Chiral XY chain with a biquadratic coupling in the potential (1 − cos x) + 0.1(1 − cos 2x)

An infinite classical chain has planar spins at angles xᵢ, and H = Σ [W(xᵢ₊₁ − xᵢ) + V(xᵢ)], with W(d) = 1 − cos(d − a) + 0.5(1 − cos 2d) and V(x) = (1 − cos x) + 0.1(1 − cos 2x). Bound the least energy per site, E₀, over all configurations and mean twists, for a = 40°, 60°, 80°, 115°, 150° and 155°.

Bounds are rounded outwards (lower ones down, upper ones up) after allowing for numerical error, so even a round value can move by one in the last place. Gaps come from the printed bounds.

Give the link from x to y the energy W(y − x) + (V(x) + V(y))/2 + u(y) − u(x). For any bounded u the last two terms telescope, so the cheapest link bounds E₀ from below. The symmetry (x, y) → (−y, −x) allows an odd u, so take u = Σ bₘ sin mx, with m = 1 to n. A linear program chooses the bₘ, and interval arithmetic on a refined grid, with a bound on the curvature between its points, proves each minimum. By periodicity only |y − x − a| ≤ π matters.

For a = 40°, the trial state, from a search of periodic ones, has every x = 0°. It gives E₀ ≤ 0.23396, while states with mean steps of 51.4° and 60° lie 285% and 333% higher (such comparisons use unrounded energies, and omit rivals with periods over 7 sites, which can lie closer or slightly lower). With u = 0 a cheapest link runs from about −6° to 6°, and changes sin x by 0.21, which a chain cannot do on average. Percentages are relative to the upper bound.

n | bₘ | lower bound | gap
0 | – | 0.1679 | 28%
1 | 0.65 | 0.23394 | 0.0085%

For a = 60°, the trial state has every x = 0°. It gives E₀ ≤ 0.50001, while states with mean steps of 51.4° and 60° lie 94% and 111% higher. With u = 0 a cheapest link runs from about −9° to 9°, and changes sin x by 0.31.

n | bₘ | lower bound | gap
0 | – | 0.369 | 26%
1 | 0.88 | 0.49996 | 0.010%

For a = 80°, the trial state has every x = 0°. It gives E₀ ≤ 0.82636, while states with mean steps of 51.4° and 60° lie 32% and 37% higher. With u = 0 a cheapest link runs from about −11° to 11°, and changes sin x by 0.38.

n | bₘ | lower bound | gap
0 | – | 0.635 | 23%
1 | 0.75 | 0.8155 | 1.3%
2 | 0.76, 0.11 | 0.82634 | 0.0024%

For a = 115°, the trial state takes x = 0°, 19.4°, 180°, 340.6° and repeats 360° further on, a mean step of 90°. It gives E₀ ≤ 1.34872, while states with mean steps of 72° and 102.9° lie 0.34% and 0.50% higher. With u = 0 a cheapest link runs from about −14° to 14°, and changes sin x by 0.48.

n | bₘ | lower bound | gap
0 | – | 1.209 | 10%
1 | 0.22 | 1.3013 | 3.5%
2 | 0.158, 0.089 | 1.3383 | 0.77%
3 | −0.0016, 0.0808, 0.0656 | 1.34317 | 0.41%
5 | not listed | 1.34866 | 0.0044%

For a = 150°, the trial state takes x = 180°, 360° and repeats 360° further on, a mean step of 180°. It gives E₀ ≤ 1.13398, while states with mean steps of 144° and 154.3° lie 9.3% and 11% higher. With u = 0 a cheapest link runs from about −158° to 10°, and changes sin x by 0.55.

n | bₘ | lower bound | gap
0 | – | 1.0803 | 4.7%
1 | 0.04 | 1.0918 | 3.7%
2 | 0.04, −0.13 | 1.1212 | 1.1%
3 | 0.0673, −0.2016, −0.0195 | 1.13239 | 0.14%

For a = 155°, the trial state takes x = 0°, 180° and repeats 360° further on, a mean step of 180°. It gives E₀ ≤ 1.09370, while states with mean steps of 144° and 154.3° lie 12% and 14% higher. With u = 0 a cheapest link runs from about −162° to 8°, and changes sin x by 0.45.

n | bₘ | lower bound | gap
0 | – | 1.0560 | 3.4%
1 | 0.04 | 1.0638 | 2.7%
2 | 0.0254, −0.1346 | 1.08858 | 0.47%
3 | 0.050, −0.207, −0.016 | 1.09366 | 0.0037%

The lower bounds took 4 s.